Bounding an observable with 2-RDM conditions: 8 electrons in 6 orbitals of the molecule C=C(C)N=O

The molecule C₃H₅NO (SMILES C=C(C)N=O, with its heavy atoms numbered from the left). Its heavy atoms lie in the xy plane. Bond lengths in Å: C2–N 1.40; N–O 1.22. We keep 8 electrons in 6 localized RHF/6-31G orbitals, and freeze the other 30. Filled in the mean field: 1 = σ(C2–N), 2 = sp(N), 3 = πz(N–O), 4 = p(O). Empty: 5 = πz*(N–O), 6 = σ*(C2–N).

H = Σ h_pq E_pq + ½ Σ (pq|rs)(E_pq E_rs − δ_qr E_ps), where E_pq = a_p†a_q + b_p†b_q, and a and b annihilate up and down electrons. Our bounds are for this finite model, defined by these rounded integrals, with h_pq = h_qp, (pq|rs) = (qp|rs) = (rs|pq) and all others zero. Repulsion integrals under 5 were replaced by their mean field. All energies are in millihartree.
h11 = −4215, h22 = −3957, h33 = −3857, h44 = −3768, h55 = −3716, h66 = −2921, h12 = −168, h14 = −130, h16 = 569, h24 = 102, h26 = −26, h35 = −85, h46 = −27
(11|11) = 784, (11|22) = 524, (11|33) = 403, (11|44) = 323, (11|55) = 501, (11|66) = 695, (22|22) = 805, (22|33) = 432, (22|44) = 335, (22|55) = 545, (22|66) = 505, (33|33) = 559, (33|44) = 572, (33|55) = 535, (33|66) = 381, (44|44) = 795, (44|55) = 496, (44|66) = 315, (55|55) = 585, (55|66) = 475, (66|66) = 676
(12|12) = 26, (13|13) = 17, (15|15) = 30, (16|16) = 171, (23|23) = 26, (25|25) = 56, (26|26) = 33, (34|34) = 25, (35|35) = 175, (36|36) = 9, (45|45) = 15, (46|46) = 12, (56|56) = 24
(11|12) = 12, (11|14) = −9, (11|16) = −59, (11|26) = −42, (11|35) = 122, (11|46) = −33, (22|12) = 29, (22|14) = 10, (22|16) = −141, (22|26) = 18, (22|35) = 147, (22|46) = −16, (33|14) = 12, (33|16) = −81, (33|26) = 14, (33|35) = −71, (33|46) = 25, (44|12) = −14, (44|14) = 12, (44|16) = −48, (44|26) = 20, (44|35) = −172, (44|46) = 59, (55|12) = 13, (55|14) = 9, (55|16) = −114, (55|35) = 27, (55|46) = 9, (66|14) = −11, (66|16) = −19, (66|26) = −34, (66|35) = 108, (66|46) = −34
(12|16) = −19, (12|26) = −20, (12|35) = 16, (13|15) = 21, (13|23) = 11, (13|25) = 17, (13|36) = −10, (13|56) = −18, (14|16) = −16, (14|26) = 5, (15|23) = 15, (15|25) = 24, (15|36) = −15, (15|56) = −24, (16|26) = −15, (16|35) = −47, (16|46) = −10, (23|25) = 37, (23|36) = −5, (23|56) = −10, (25|36) = −8, (25|56) = −16, (26|35) = −8, (34|45) = −19, (35|46) = −31, (36|56) = 13

We want two-sided bounds on A = s3, the probability that πz(N–O) is singly occupied, in the lowest singlet. Which conditions matter for it? The variational 2-RDM (two-electron reduced density matrix) lower bound, or bootstrap, is a semidefinite program. Its unknowns are the one- and two-body moments (expectation values), and it minimizes ⟨H⟩ under conditions that the true state meets. The moments that it finds, the minimizer, need not be those of any state. They can be taken real, and averaged over spin rotations and the changes of orbitals' signs that leave H unchanged. We start with the sum rules ⟨N⟩ = 8, ⟨E_pq N⟩ = 8⟨E_pq⟩ and ⟨S²⟩ = 0, and with ⟨O†O⟩ ≥ 0 for every O that removes two electrons (the P condition), adds two (Q) or moves one (G). To bound A, we minimize ⟨A⟩ or ⟨−A⟩ instead, with the ceiling ⟨H⟩ ≤ −18544.73, which is just above the energy of the trial state. At each step we try further conditions, going on to larger ones, up to a limit, if none gains much. We shortlist them by their results, and from that list keep the cheapest that narrows the range at least two thirds as much as the best. Tables also give the gain in the energy bound.

For orbital 1, say, α1 = a1†a1, β1 = b1†b1, α1′ = 1 − α1, n1 = E11, m1 = 2 − n1, S1 is its spin, and z1 and s1 project on zero and single occupation. A configuration lists the number of electrons in each orbital. We compare with a trial state, here the lowest singlet eigenvector, at −18544.733. Its main configurations, with their weights rounded down, are 222200 94.0%, 220220 4.3%, 022202 0.56%, 202220 0.25%, 221210 0.24%, 121211 0.16%. Numbers are computed in floating point unless they are called proved. Proved bounds are rounded outwards. Unproved energies and gains can be off by 1 in their last digit, as we round them so that they add up. Working uses the printed numbers, an expectation value given without working uses the unrounded moments, and a 0 may be a small number rounded.

The trial state has ⟨A⟩ = 0.00556. Adding λA to H, made Hermitian, would change its energy by λ⟨A⟩ − ½χλ² to second order, with χ = 0.0132 per hartree. So actual states with a small extra energy g can shift ⟨A⟩ by about √(2χg). P, Q and G bound the energy by −18547.538, which is g = 2.808 below the ceiling, and that suggests a range of ±0.00861. Diagonalizing H + λA for all λ shows that actual singlet states within that g shift it by −0.00507 and +0.01314 at most.

Step 1. The range is 0.00000 to 0.02147, a width of 0.02147. We always look at the end that is further from the trial state's value. Here that is the upper end, the minimizer of ⟨−A⟩. We show a few of the moments, rounded, in units of 10⁻⁴. We mostly pick ones that differ a lot from the trial state's, or that A or a test below depends on.
moment | meaning | trial state | minimizer
m3 | holes in πz(N–O) | 929 | 1104
n5 | electrons in πz*(N–O) | 1001 | 1265
s3 | πz(N–O) singly occupied | 56 | 215
S1·S3 | spin correlation of σ(C2–N) and πz(N–O) | −11 | −42
S2·S3 | spin correlation of sp(N) and πz(N–O) | −1 | −33
E53 | an electron from πz(N–O) to πz*(N–O) | 525 | 1003
E53m3 | an electron from πz(N–O) to πz*(N–O), times holes in πz(N–O) | −155 | −285
Against the trial state, the minimizer changes the terms of H that move no electrons by +14.37. Among the others, it saves most on moving an electron from πz(N–O) to πz*(N–O) (−4.45), then two electrons from σ(C2–N) and πz(N–O) to πz*(N–O) and σ*(C2–N) (−2.78), then a pair from σ(C2–N) to σ*(C2–N) (−2.22).
With K = n5 + n6 electrons excited, ⟨K(K − 1)⟩/⟨K⟩ would be 1 for double excitations alone. It is 1.01 in the trial state and 1.19 in the minimizer, whose excitations come in larger bunches.

In the first two steps we search separately for broken equations ⟨[H, E_pq]⟩ = 0, and may reserve a numbered test for one of them, even if other kinds of test promise more. To find the other numbered tests, we scan thousands of simple inequalities at the minimizer, and pick a few that it breaks, favouring short ones with a large estimated gain.

(1) An eigenstate's energy doesn't change to first order when πz*(N–O) is rotated into πz(N–O), so ⟨[H, E35]⟩ = 0. We write out the commutator's largest terms, with the moments as plain numbers, and add the others last.
⟨[H, E35]⟩ = ⟨−704 E53 − 98 E53² + 49 m3n5 + 326 E53m3 + 300 E53n5 − 72 m3 + 142 z3 + …⟩ = −704(0.1003) − 98(−0.4062) + 49(0.2098) + 326(−0.0285) + 300(−0.0281) − 72(0.1104) + 142(0.0445) + (−3.81) ≈ −43.68, which is impossible.

(2) W = 2 S1·S3 − S1·S5 vanishes unless σ(C2–N) has an unpaired electron. If only orbital 3 has one too, W ≥ −3/2, and if only 5 has, W ≥ −¼. If both have, W is ¼ in the quartet and −¼ ± ½√7 in the doublets. So, rounding down, W ≥ −(13/8) s1.
⟨(13/8) s1 + 2 S1·S3 − S1·S5⟩ = (13/8)(35) + 2(−42) − 14 ≈ −41, which is impossible. The trial state gives 18.9.

(3) Let T = S1 + S2 + S3, the spin of σ(C2–N), sp(N) and πz(N–O), and X = s3 − s1 − s2. If just 3 is singly occupied, X = 1 and a spin is left over, so T² ≥ ¾. Otherwise X ≤ 0. So T² ≥ ¾X.
⟨T² − ¾X⟩ = ⟨(3/2) s1 + (3/2) s2 + 2 S1·S2 + 2 S1·S3 + 2 S2·S3⟩ = (3/2)(35) + (3/2)(45) + 2(6) + 2(−42) + 2(−33) = −18, which is impossible. The trial state gives 27.8.

Erdahl's T1 condition is ⟨O†O + OO†⟩ ≥ 0 for any sum O of products of three annihilators. The three-body terms cancel. T2 is like T1, but for products of a creator followed by two annihilators. Braces limit O to some orbitals. Three sets in braces give the orbitals for each of O's three factors. Doublet or quartet limits O to that spin. We can ask that a few orbitals have a positive reduced density matrix, with only the electron numbers and spins that the other orbitals can complete. Its higher moments are new unknowns, shared with any other condition on those orbitals. The Brillouin conditions are ⟨[H, E_pq]⟩ = 0, which holds in any eigenstate.
A condition's cost is its number of Lagrange multipliers: one for an equation or inequality, and r(r + 1)/2 for each spin block with r rows, which makes 2034 for P, Q and G.
To search for good orbitals for a type of condition, we estimate the gains of many choices for the end that we look at, solve with up to three of the most promising, and list the best for that end. Other candidates may just take the orbitals of a numbered test. In all we solve with 12 conditions, and list 8.
condition | cost | energy gain | least ⟨A⟩ | greatest ⟨A⟩ | width
(1) alone | 1 | 0.000 | 0.00102 | 0.01906 | 0.01804
(2) alone | 1 | 0.001 | 0.00000 | 0.02088 | 0.02088
Brillouin conditions | 15 | 0.000 | 0.00127 | 0.01901 | 0.01774
quartet T2 on {1,2,3} | 45 | 0.070 | 0.00000 | 0.02008 | 0.02008
doublet T1 on {6}{1,4,5}{1,4,5} | 45 | 0.029 | 0.00000 | 0.02106 | 0.02106
(3) for every choice of orbitals | 60 | 0.000 | 0.00000 | 0.02133 | 0.02133
density matrix of {1,3,5} | 91 | 0.034 | 0.00000 | 0.02071 | 0.02071
T2 on {3,5}†{1,6}{1,4,6} | 157 | 0.561 | 0.00005 | 0.01845 | 0.01840
The Brillouin conditions close 0% of the energy gap, but 17% of the range. We keep (1) alone.

Step 2. We look at the upper end, the minimizer of ⟨−A⟩.
moment | meaning | trial state | minimizer
n5 | electrons in πz*(N–O) | 1001 | 1247
s3 | πz(N–O) singly occupied | 56 | 191
n5n6 | electrons in πz*(N–O) times electrons in σ*(C2–N) | 50 | 276
S1·S3 | spin correlation of σ(C2–N) and πz(N–O) | −11 | −48
E51E63 | electrons from σ(C2–N) to πz*(N–O) and from πz(N–O) to σ*(C2–N) | 156 | 499
⟨K(K − 1)⟩/⟨K⟩ is 1.28, against 1.01 in the trial state.

(4) The spin of σ(C2–N) can't pair fully with πz(N–O) and σ*(C2–N) at once. They have spin j ≤ 1, and its product with a spin ½ is at least −(j + 1)/2. So S1·(S3 + S6) ≥ −s1.
⟨s1 + S1·S3 + S1·S6⟩ = 37 + (−48) + (−7) = −18, which is impossible. The trial state gives 10.

(5) X = α1′ + α3′ − β1′ takes integer values, so X(X − 1) ≥ 0.
⟨½X(X − 1)⟩ = ⟨β1′ − α1′β1′ + α1′α3′ − β1′α3′⟩ = 94 − 76 + 18 − 50 = −14, which is impossible. The trial state gives 6.4.

T2′ extends T2 by letting each of its two squares add its own single annihilators, on any of the same orbitals, to O.
We solve with 11 conditions, and list 8.
condition | cost | energy gain | least ⟨A⟩ | greatest ⟨A⟩ | width
(4) alone | 1 | 0.000 | 0.00102 | 0.01841 | 0.01739
Brillouin conditions | 15 | 0.000 | 0.00127 | 0.01901 | 0.01774
density matrix of {1,3} | 15 | 0.000 | 0.00102 | 0.01816 | 0.01714
(5) for every choice of orbitals | 30 | 0.000 | 0.00104 | 0.01816 | 0.01712
(4) for every choice of orbitals | 60 | 0.000 | 0.00102 | 0.01841 | 0.01739
T2′ on {3,5}†{1}{6} | 81 | 0.088 | 0.00102 | 0.01686 | 0.01584
T1 on {1,6}{1,2,4}{2,4,6} | 181 | 0.416 | 0.00109 | 0.01743 | 0.01634
density matrices of {1,2,3} and {1,3,6} | 182 | 0.790 | 0.00153 | 0.01463 | 0.01310
The Brillouin conditions close 0% of the energy gap, and 2% of the range. We keep the density matrices of {1,2,3} and {1,3,6}.

Step 3. We look at the upper end, the minimizer of ⟨−A⟩.
moment | meaning | trial state | minimizer
n5 | electrons in πz*(N–O) | 1001 | 1224
s3 | πz(N–O) singly occupied | 56 | 146
m3n5 | holes in πz(N–O) times electrons in πz*(N–O) | 1801 | 2000
n5n6 | electrons in πz*(N–O) times electrons in σ*(C2–N) | 50 | 262
E51E63 | electrons from σ(C2–N) to πz*(N–O) and from πz(N–O) to σ*(C2–N) | 156 | 442
⟨K(K − 1)⟩/⟨K⟩ is 1.24, against 1.01 in the trial state.

(6) X = α5 + β5 − β2′ − α3′ − β3′ takes integer values, so X(X − 1) ≥ 0.
⟨½X(X − 1)⟩ = ⟨β2′ + α3′ + β3′ + β2′α3′ + β2′β3′ − β2′α5 − β2′β5 + α3′β3′ − α3′α5 − β3′α5 − α3′β5 − β3′β5 + α5β5⟩ = 60 + 516 + 516 + 18 + 3 − 49 − 57 + 442 − 515 − 485 − 485 − 515 + 545 = −6, which is impossible. The trial state gives 14.7.

A triangle inequality says that the probabilities of an occupation pattern on three spin orbitals and of its opposite have a nonnegative sum. The stability condition is ⟨[O†, [H, O]]⟩ ≥ 0 for every combination O of the E_pq, which keeps N and S and so can't lower the energy.
We solve with 27 conditions, and list 10. From a long list like this one we also drop some at random, but never the best of all for that end.
condition | cost | energy gain | least ⟨A⟩ | greatest ⟨A⟩ | width
(6) alone | 1 | 0.000 | 0.00153 | 0.01459 | 0.01306
Brillouin conditions | 15 | 0.016 | 0.00172 | 0.01443 | 0.01271
density matrix of {1,2,6} | 91 | 0.299 | 0.00174 | 0.01321 | 0.01147
density matrix of {2,3,5} | 91 | 0.000 | 0.00154 | 0.01449 | 0.01295
quartet T2 on {1,3,4,6} | 300 | 0.043 | 0.00155 | 0.01383 | 0.01228
all triangle inequalities | 440 | 0.000 | 0.00153 | 0.01463 | 0.01310
density matrix of {1,3,5,6} | 507 | 0.999 | 0.00267 | 0.01079 | 0.00812
T2′ on {3,5}†{1,4}{1,2,6} | 650 | 0.167 | 0.00156 | 0.01309 | 0.01153
stability condition | 666 | 0.000 | 0.00153 | 0.01463 | 0.01310
T1 on {1,6}{1,2,4,6}{2,3,4,5,6} | 1008 | 0.369 | 0.00181 | 0.01277 | 0.01096
We keep the density matrix of {1,3,5,6}.

Step 4. We look at the upper end, the minimizer of ⟨−A⟩.
moment | meaning | trial state | minimizer
m4 | holes in p(O) | 29 | 68
n5 | electrons in πz*(N–O) | 1001 | 1135
s3 | πz(N–O) singly occupied | 56 | 108
E53E64 | electrons from πz(N–O) to πz*(N–O) and from p(O) to σ*(C2–N) | 665 | 951
E61E53 | electrons from σ(C2–N) to σ*(C2–N) and from πz(N–O) to πz*(N–O) | 602 | 762

We solve with 11 conditions, and list 6.
condition | cost | energy gain | least ⟨A⟩ | greatest ⟨A⟩ | width
Brillouin conditions | 15 | 0.016 | 0.00277 | 0.01059 | 0.00782
T2 on {1,2,4,6}†{3,5}{3,5} | 146 | 0.010 | 0.00268 | 0.01068 | 0.00800
T1 on {1,2,4,6} | 220 | 0.003 | 0.00267 | 0.01074 | 0.00807
all triangle inequalities | 440 | 0.000 | 0.00267 | 0.01079 | 0.00812
density matrix of {1,2,4,6} | 507 | 0.434 | 0.00309 | 0.00891 | 0.00582
stability condition | 666 | 0.000 | 0.00267 | 0.01079 | 0.00812
We keep the density matrix of {1,2,4,6}.

Step 5. We look at the upper end, the minimizer of ⟨−A⟩.
moment | meaning | trial state | minimizer
m3 | holes in πz(N–O) | 929 | 998
n5 | electrons in πz*(N–O) | 1001 | 1092
s3 | πz(N–O) singly occupied | 56 | 89
E53E64 | electrons from πz(N–O) to πz*(N–O) and from p(O) to σ*(C2–N) | 665 | 881
E61E53 | electrons from σ(C2–N) to σ*(C2–N) and from πz(N–O) to πz*(N–O) | 602 | 737

We solve with 25 conditions, and list 10.
condition | cost | energy gain | least ⟨A⟩ | greatest ⟨A⟩ | width
Brillouin conditions | 15 | 0.007 | 0.00317 | 0.00875 | 0.00558
density matrices of {1,2,5}, {1,3,4}, {1,4,5} and {2,3,4} | 364 | 0.028 | 0.00319 | 0.00877 | 0.00558
density matrix of {1,2,4,5} | 507 | 0.136 | 0.00338 | 0.00833 | 0.00495
T2′ on {1,2,3,5}†{1,3}{2,4,6} | 2130 | 0.000 | 0.00318 | 0.00856 | 0.00538
T2 on {1,2,3,5}†{1,6}{2,3,4,6} | 2236 | 0.003 | 0.00310 | 0.00840 | 0.00530
all of T1 | 2695 | 0.082 | 0.00328 | 0.00824 | 0.00496
quartet T2 on {1,2,3,5,6}†{1,3,4,5,6}{2,3,4,5,6} | 2850 | 0.181 | 0.00373 | 0.00785 | 0.00412
T2′ on {1,2,4,5} | 2928 | 0.011 | 0.00311 | 0.00882 | 0.00571
T2 on {1,2,3,4,5,6}†{1,3,5,6}{1,3,5,6} | 5322 | 0.033 | 0.00350 | 0.00865 | 0.00515
T2′ on {1,2,3,5,6} | 10455 | 0.207 | 0.00361 | 0.00796 | 0.00435
We keep quartet T2 on {1,2,3,5,6}†{1,3,4,5,6}{2,3,4,5,6}.

For comparison, we add whole conditions to P, Q and G in place of ours.
condition | cost | energy gap | width | width with the Brillouin conditions too
all of T1 | 2695 | 1.755 | 0.01579 | 0.01183
all of T2′ | 30201 | 0.024 | 0.00172 | 0.00101

For the conditions that we kept, the Lagrange multipliers write A and −A as constants plus terms with nonnegative expectation values (sum-of-squares certificates, too long to print). Rounding them and the trial state, checking in exact arithmetic and rounding the result outwards proves 0.00373 ≤ ⟨A⟩ ≤ 0.00786.